A correlation in the two-species Widom–Rowlinson gas on the star (3.12.12) lattice

The infinite star (3.12.12) lattice has sites A to F in each cell (x,y). The bonds are A–B, A–C, A–F(0,−1), B–C, B–E(−1,0), C–D, D–E, D–F, E–F and their translates, where a bare letter means cell 0. Each site is empty (0, with n = 0) or holds a particle a or b (n = 1). cᵢⱼ is 1 for two particles of different species and otherwise 0. The Boltzmann weight has a factor (1 − cᵢⱼ) for each bond and (1/3)^nᵢ for each site. Bound ⟨nᵢnⱼ⟩ on sites B and F(0,−1), averaged over the lattice's symmetries, in any periodic Gibbs state.

Bounds are rounded outwards (lower ones down, upper ones up), and the gaps between them come from the printed numbers.

Averaging over lattice symmetries and permuting the species keeps a state Gibbs. In a Gibbs state any finite set of free sites has Boltzmann probabilities given its boundary (the Dobrushin–Lanford–Ruelle equations), but the boundary's distribution is unknown. So any quantity's average lies between its least and greatest conditional mean, and terms that average to zero by symmetry may be added to it first. The tables give these conditional means, with one boundary state for each distinct row of means, and in each ⟨X⟩ is the wanted average. Boundary states that break an exclusion, or leave the free sites no allowed state, cannot occur and are left out.

Let site 0 = A be free, with the boundary 1 = B, 2 = C, 3 = F(0,−1). Take X = (n₁n₃ + n₂n₃)/2, Y = n₀ and V = (n₁ + n₂)/2. By symmetry ⟨Y⟩ = ⟨V⟩.
boundary | odds 0:a:b | X | Y | V | X + (7/8)(Y − V)
000 | 3:1:1 | 0 | 2/5 | 0 | 7/20
00a | 3:1:0 | 0 | 1/4 | 0 | 0.219
0a0 | 3:1:0 | 0 | 1/4 | 1/2 | −0.219
0aa | 3:1:0 | 1/2 | 1/4 | 1/2 | 0.281
0ab | 1:0:0 | 1/2 | 0 | 1/2 | 0.063
aa0 | 3:1:0 | 0 | 1/4 | 1 | −0.656
aaa | 3:1:0 | 1 | 1/4 | 1 | 0.344
aab | 1:0:0 | 1 | 0 | 1 | 0.125
X is least at 000, 00a and two other rows, so ⟨X⟩ ≥ 0. X + (7/8)(Y − V) is greatest at 000, so ⟨X⟩ ≤ 7/20.

Let sites 0 = F(0,−1) and 1 = A be free, with the boundary 2 = D(0,−1), 3 = E(0,−1), 4 = B, 5 = C. Take X = (n₀n₄ + n₀n₅ + n₁n₂ + n₁n₃)/4, Y = (n₀ + n₁)/2 and V = (n₂ + n₃ + n₄ + n₅)/4. By symmetry ⟨Y⟩ = ⟨V⟩.
boundary | odds 00:0a:0b:a0:aa:b0:bb | X | Y | V | X + (2/13)(Y − V) | X + (25/76)(Y − V)
0000 | 9:3:3:3:1:3:1 | 0 | 8/23 | 0 | 16/299 | 0.114
000a | 9:3:0:3:1:3:0 | 7/76 | 11/38 | 1/4 | 0.098 | 0.105
00aa | 9:3:0:3:1:3:0 | 7/38 | 11/38 | 1/2 | 0.152 | 83/722
0a0a | 9:3:0:3:1:0:0 | 1/8 | 1/4 | 1/2 | 0.087 | 0.043
0a0b | 3:0:1:1:0:0:0 | 1/10 | 1/5 | 1/2 | 0.054 | 0.001
0aaa | 9:3:0:3:1:0:0 | 3/16 | 1/4 | 3/4 | 0.111 | 0.023
0abb | 3:0:1:1:0:0:0 | 3/20 | 1/5 | 3/4 | 0.065 | −0.031
aaaa | 9:3:0:3:1:0:0 | 1/4 | 1/4 | 1 | 0.135 | 0.003
aabb | 3:0:1:1:0:0:0 | 1/5 | 1/5 | 1 | 0.077 | −0.063
X + (2/13)(Y − V) is least at 0000, so ⟨X⟩ ≥ 16/299. X + (25/76)(Y − V) is greatest at 00aa, so ⟨X⟩ ≤ 83/722.

Let sites 0 = A and 1 = B be free, with the boundary 2 = C, 3 = F(0,−1), 4 = E(−1,0). Take X = (n₀n₄ + n₁n₃)/2, Y = (n₀ + n₁)/2, V = (n₃ + n₄)/2 and W = (n₂n₃ + n₂n₄)/2. By symmetry ⟨Y⟩ = ⟨V⟩ and ⟨X⟩ = ⟨W⟩.
boundary | odds 00:0a:0b:a0:aa:b0:bb | X | Y | V | W | X + (2/13)(Y − V) − (5/26)(X − W) | X + (19/64)(Y − V) − (10/99)(X − W)
000 | 9:3:3:3:1:3:1 | 0 | 8/23 | 0 | 0 | 0.054 | 19/184
00a | 9:3:0:3:1:3:0 | 7/38 | 11/38 | 1/2 | 0 | 0.116 | 0.103
0aa | 9:3:0:3:1:0:0 | 1/4 | 1/4 | 1 | 0 | 0.087 | 0.002
0ab | 3:0:1:1:0:0:0 | 1/5 | 1/5 | 1 | 0 | 1/26 | −0.058
a00 | 9:3:0:3:1:0:0 | 0 | 1/4 | 0 | 0 | 1/26 | 0.074
a0a | 9:3:0:3:1:0:0 | 1/8 | 1/4 | 1/2 | 1/2 | 0.159 | 0.089
a0b | 3:0:0:1:0:0:0 | 1/8 | 1/8 | 1/2 | 1/2 | 0.139 | 0.052
aaa | 9:3:0:3:1:0:0 | 1/4 | 1/4 | 1 | 1 | 0.279 | 0.103
aab | 3:0:0:1:0:0:0 | 1/8 | 1/8 | 1 | 1 | 0.159 | −0.046
abb | 1:0:0:0:0:0:0 | 0 | 0 | 1 | 1 | 1/26 | −0.196
X + (2/13)(Y − V) − (5/26)(X − W) is least at 0ab, a00 and abb, so ⟨X⟩ ≥ 1/26. X + (19/64)(Y − V) − (10/99)(X − W) is greatest at 000, so ⟨X⟩ ≤ 19/184.

Let sites 0 = E(−1,0), 1 = A and 2 = B be free, with the boundary 3 = D(−1,0), 4 = F(−1,0), 5 = C, 6 = F(0,−1). Take X = n₀n₁, Y = (n₀n₅ + n₂n₃ + n₂n₄ + n₂n₆ + n₅n₆)/5, V = n₅n₆ and W = n₀n₅. By symmetry ⟨X⟩ = ⟨Y⟩, ⟨X⟩ = ⟨V⟩ and ⟨X⟩ = ⟨W⟩.
boundary | X | Y | V | W | X − (6/13)(X − Y) + (5/61)(X − V) − (2/43)(X − W) | X − (11/39)(X − Y) + (3/44)(X − V) − (1/42)(X − W)
0000 | 14/107 | 0 | 0 | 0 | 0.075 | 0.0997
000a | 7/88 | 7/110 | 0 | 0 | 0.075 | 0.079
00a0 | 7/76 | 7/95 | 0 | 7/19 | 0.104 | 0.0998
00aa | 7/76 | 6/19 | 1 | 7/19 | 0.134 | 0.0999
00ab | 0 | 6/19 | 1 | 7/19 | 0.081 | 0.030
0a0a | 4/73 | 10/73 | 0 | 0 | 0.095 | 0.080
0a0b | 1/24 | 2/15 | 0 | 0 | 0.085 | 0.069
0aa0 | 1/16 | 1/10 | 0 | 1/4 | 0.094 | 0.082
0aaa | 1/16 | 7/20 | 1 | 1/4 | 0.127 | 0.084
0aab | 0 | 7/20 | 1 | 1/4 | 0.091 | 0.036
0ab0 | 1/20 | 2/25 | 0 | 1/5 | 0.0749 | 0.065
0aba | 0 | 8/25 | 1 | 1/5 | 0.075 | 0.027
0abb | 1/20 | 8/25 | 1 | 1/5 | 0.104 | 0.065
aa00 | 7/88 | 7/55 | 0 | 0 | 0.104 | 0.097
aa0a | 4/73 | 15/73 | 0 | 0 | 0.126 | 0.0997
aa0b | 1/24 | 1/5 | 0 | 0 | 0.116 | 0.088
aaa0 | 1/16 | 3/20 | 0 | 1/4 | 0.117 | 0.096
aaaa | 1/16 | 2/5 | 1 | 1/4 | 0.150 | 0.098
aaab | 0 | 2/5 | 1 | 1/4 | 0.114 | 0.051
aab0 | 1/20 | 3/25 | 0 | 1/5 | 0.093 | 0.077
aaba | 0 | 9/25 | 1 | 1/5 | 0.093 | 0.038
aabb | 1/20 | 9/25 | 1 | 1/5 | 0.122 | 0.076
X − (6/13)(X − Y) + (5/61)(X − V) − (2/43)(X − W) is least at 0ab0, so ⟨X⟩ ≥ 0.0749. X − (11/39)(X − Y) + (3/44)(X − V) − (1/42)(X − W) is greatest at 00aa, so ⟨X⟩ ≤ 0.0999.

Using every such identity gives a linear program for the boundary states' probabilities. Each row below adds one set of free sites, which replaces any that it contains. Gaps are relative to |⟨nᵢnⱼ⟩|, which is 0.0849 at the last row's midpoint.
region added | unknowns | ⟨nᵢnⱼ⟩ ≥ | ⟨nᵢnⱼ⟩ ≤ | gap | time
each single site | 8 | 0.000 | 0.199 | 234% | <0.01 s
A, B | 10 | 0.045 | 0.095 | 59% | <0.01 s
F(0,−1), A | 21 | 0.054 | 0.094 | 47% | 0.01 s
A, B, C | 17 | 0.071 | 0.094 | 27% | <0.01 s
E(−1,0), A, B | 38 | 0.0829 | 0.0893 | 7.5% | 0.03 s
A, B, C, D | 19 | 0.0838 | 0.0893 | 6.5% | 0.01 s
D(−1,0), E(−1,0), A, B, C | 41 | 0.08414 | 0.08511 | 1.1% | 0.05 s
D(−1,0), E(−1,0), F(−1,0), A, B, C | 17 | 0.08414 | 0.08511 | 1.1% | 0.01 s
D(0,−1), E(0,−1), F(0,−1), A(1,−1), B(1,−1), A, B | 87 | 0.08435 | 0.08500 | 0.77% | 0.4 s
D(0,−1), E(0,−1), F(0,−1), A(1,−1), B(1,−1), A, B, C | 122 | 0.08476 | 0.08496 | 0.24% | 2 s

In row 8, the range is [0.0563, 0.0925] from one region and its own symmetries alone, [0.0839, 0.0855] with identities between single sites and [0.0841, 0.0852] with those between pairs. The largest shifts, in total variation, that each neighbour alone can cause in a site's distribution sum to as much as 3×1/4 = 0.750, so Dobrushin's criterion proves the Gibbs state unique. With the weight (1/3)^(nᵢ) changed to w^(nᵢ), row 8 gives [0.0264, 0.0266] at w = 1/8, [0.0480, 0.0484] at w = 1/5, [0.1235, 0.1268] at w = 1/2 and [0.1572, 0.1647] at w = 2/3.